Certifying the spin gap of a C₁₂H₁₂ hydrocarbon with one hexagon in the Hubbard model

The molecule is C₁₂H₁₂, with the SMILES C=CC=C1C=CC(=CC=C)C=C1. Its 12 carbons, numbered in that order, have one π orbital each, and the 12 bonds are 1–2–…–10, 11–12, 4–12 and 7–11. The Hamiltonian is H = −t Σ hᵢⱼ + U Σ nᵢ↑nᵢ↓, where hᵢⱼ = Σσ (c†ᵢσ cⱼσ + h.c.) hops along a bond. Here t = 1 and U = 3, so energies are in units of t.

For 12 π electrons in this finite lattice model, E(S) is the lowest energy with total spin S. Which spin lies lowest, and by how much?

Bounds are rounded outwards (lower ones down, upper ones up). Gaps and percentages come from the rounded numbers.

The Hückel levels are ±2.228, ±1.775, ±1.360, ±1 (twice) and ±0.186, so 12 free electrons close a shell below a gap of 0.372. Atom by atom, the frontier orbitals are (0.45, 0.08, −0.43, −0.16, 0.20, 0.20, −0.16, −0.43, 0.08, 0.45, 0.20, 0.20) at −0.186 and (0.45, −0.08, −0.43, 0.16, 0.20, −0.20, −0.16, 0.43, 0.08, −0.45, −0.20, 0.20) at 0.186. Atoms 1, 3, 5, 7, 9 and 12 form one sublattice, against six in the other, so Lieb's theorem gives S = 0, but not the size of the gap. The table has the first four of the seven possible spins.

S | multiplets | free electrons | E(S) ≤ (Lanczos vector)
0 | 226,512 | −15.10 | −8.283
1 | 382,239 | −14.73 | −8.127
2 | 196,625 | −12.73 | −7.073
3 | 44,044 | −10.73 | −5.783

The trial states suggest Δ = E(1) − E(0) ≈ 0.156, but a positive lower bound on Δ needs a lower bound on E(1) above −8.283. We minimize ⟨H⟩ over moments for which ⟨A†B⟩ is a positive semidefinite matrix, and verify the dual solution in interval arithmetic. The sector enters as ⟨A†Z⟩ = 0 for Z = Σnᵢ − 12 and the total Sᶻ − S and S⁺, which annihilate a multiplet's top state. Moments are averaged over particle–hole conjugation and the four permutations of the atoms that preserve H. Rung 0 draws A and B from 1, cᵢσ, nᵢ, nᵢ↑nᵢ↓, cᵢ↑cᵢ↓ and the spins Sᵢ, and each later rung adds a family, all together with adjoints, spin-rotated images and i ↔ j.

rung | added | moments | seconds | E(0) ≥ | E(1) ≥ | Δ ≥ | Δ ≤
0 | – | 129 and 219 | 0.2 | −15.099 | −14.727 | −6.444 | 6.972
1 | nᵢ↓cᵢ↑ on the 12 atoms | 166 and 293 | 0.2 | −9.208 | −8.853 | −0.570 | 1.081
2 | Sᶻᵢcⱼ↑ + S⁻ᵢcⱼ↓ on the 12 bonds | 286 and 542 | 0.6 | −8.712 | −8.454 | −0.171 | 0.585
3 | Sᶻᵢcₖ↑ + S⁻ᵢcₖ↓ on the 14 pairs i, k two bonds apart | 501 and 981 | 2.4 | −8.527 | −8.358 | −0.075 | 0.400
4 | c†c and cc on all 66 pairs (the D, Q and G conditions) | 1312 and 3173 | 46 | −8.471 | −8.292 | −0.009 | 0.344
5 | nᵢcⱼ↑ on the 12 bonds | 1520 and 3607 | 54 | −8.462 | −8.282 | 0.001 | 0.335
6 | c†ⱼ↓cᵢ↑cᵢ↓ on the 12 bonds | 1791 and 4167 | 74 | −8.431 | −8.252 | 0.031 | 0.304

Rung 5 is the first to prove Δ > 0, and the last bracket is 175% as wide as the expected gap. For the other spins, rung 1 without the condition on S⁺ gives E(S) ≥ −7.909 for all S ≥ 2. So the ground state is a singlet, and these bounds put every other spin at least 0.031 higher. The differences of each rung's two lower bounds, 0.355, 0.258, 0.169, 0.179, 0.180 and 0.179 from rung 1 on, are only estimates. At rung 3, a rotation-invariant mixture with only ⟨S²⟩ ≥ 2 has 501 moments and gives E(1) ≥ −8.526, a loss of 0.168. Keeping Sᶻ = 1 but dropping the condition on S⁺ gives −8.359, a loss of 0.001.

Some uncertified moments at rung 6, beside the symmetry-averaged trial states', are:

moment | S = 0, optimum | S = 0, trial | S = 1, optimum | S = 1, trial
⟨Sᶻ₁⟩ | 0.000 | 0.000 | 0.259 | 0.274
⟨Sᶻ₂⟩ | 0.000 | 0.000 | −0.071 | −0.088
⟨Sᶻ₃⟩ | 0.000 | 0.000 | 0.224 | 0.246
⟨Sᶻ₄⟩ | 0.000 | 0.000 | 0.002 | −0.007
⟨Sᶻ₅⟩ | 0.000 | 0.000 | 0.043 | 0.038
⟨h₁₂⟩ | 1.310 | 1.361 | 1.202 | 1.215
⟨h₂₃⟩ | 0.987 | 0.941 | 1.090 | 1.097
⟨h₃₄⟩ | 1.035 | 1.050 | 0.814 | 0.765
⟨h₄₅⟩ | 0.931 | 0.923 | 1.037 | 1.068
⟨h₅₆⟩ | 1.290 | 1.315 | 1.178 | 1.191
electrons per orbital at −1.000 | 1.819 | 1.826 | 1.805 | 1.825
electrons per orbital at −0.186 | 1.434 | 1.465 | 1.044 | 1.014
electrons per orbital at 0.186 | 0.566 | 0.535 | 0.956 | 0.986
electrons per orbital at 1.000 | 0.181 | 0.174 | 0.195 | 0.175

For other values of U the first rungs give these lower bounds on Δ.

U | E(0) ≤ | E(1) ≤ | difference | rung 1 | rung 2 | rung 3
1 | −12.345 | −12.094 | 0.251 | 0.109 | 0.181 | 0.203
2 | −10.082 | −9.895 | 0.187 | −0.253 | −0.010 | 0.045
4 | −6.898 | −6.756 | 0.142 | −0.778 | −0.283 | −0.145
8 | −3.927 | −3.825 | 0.102 | −0.881 | −0.360 | −0.156
16 | −2.044 | −1.988 | 0.056 | −0.579 | −0.233 | −0.071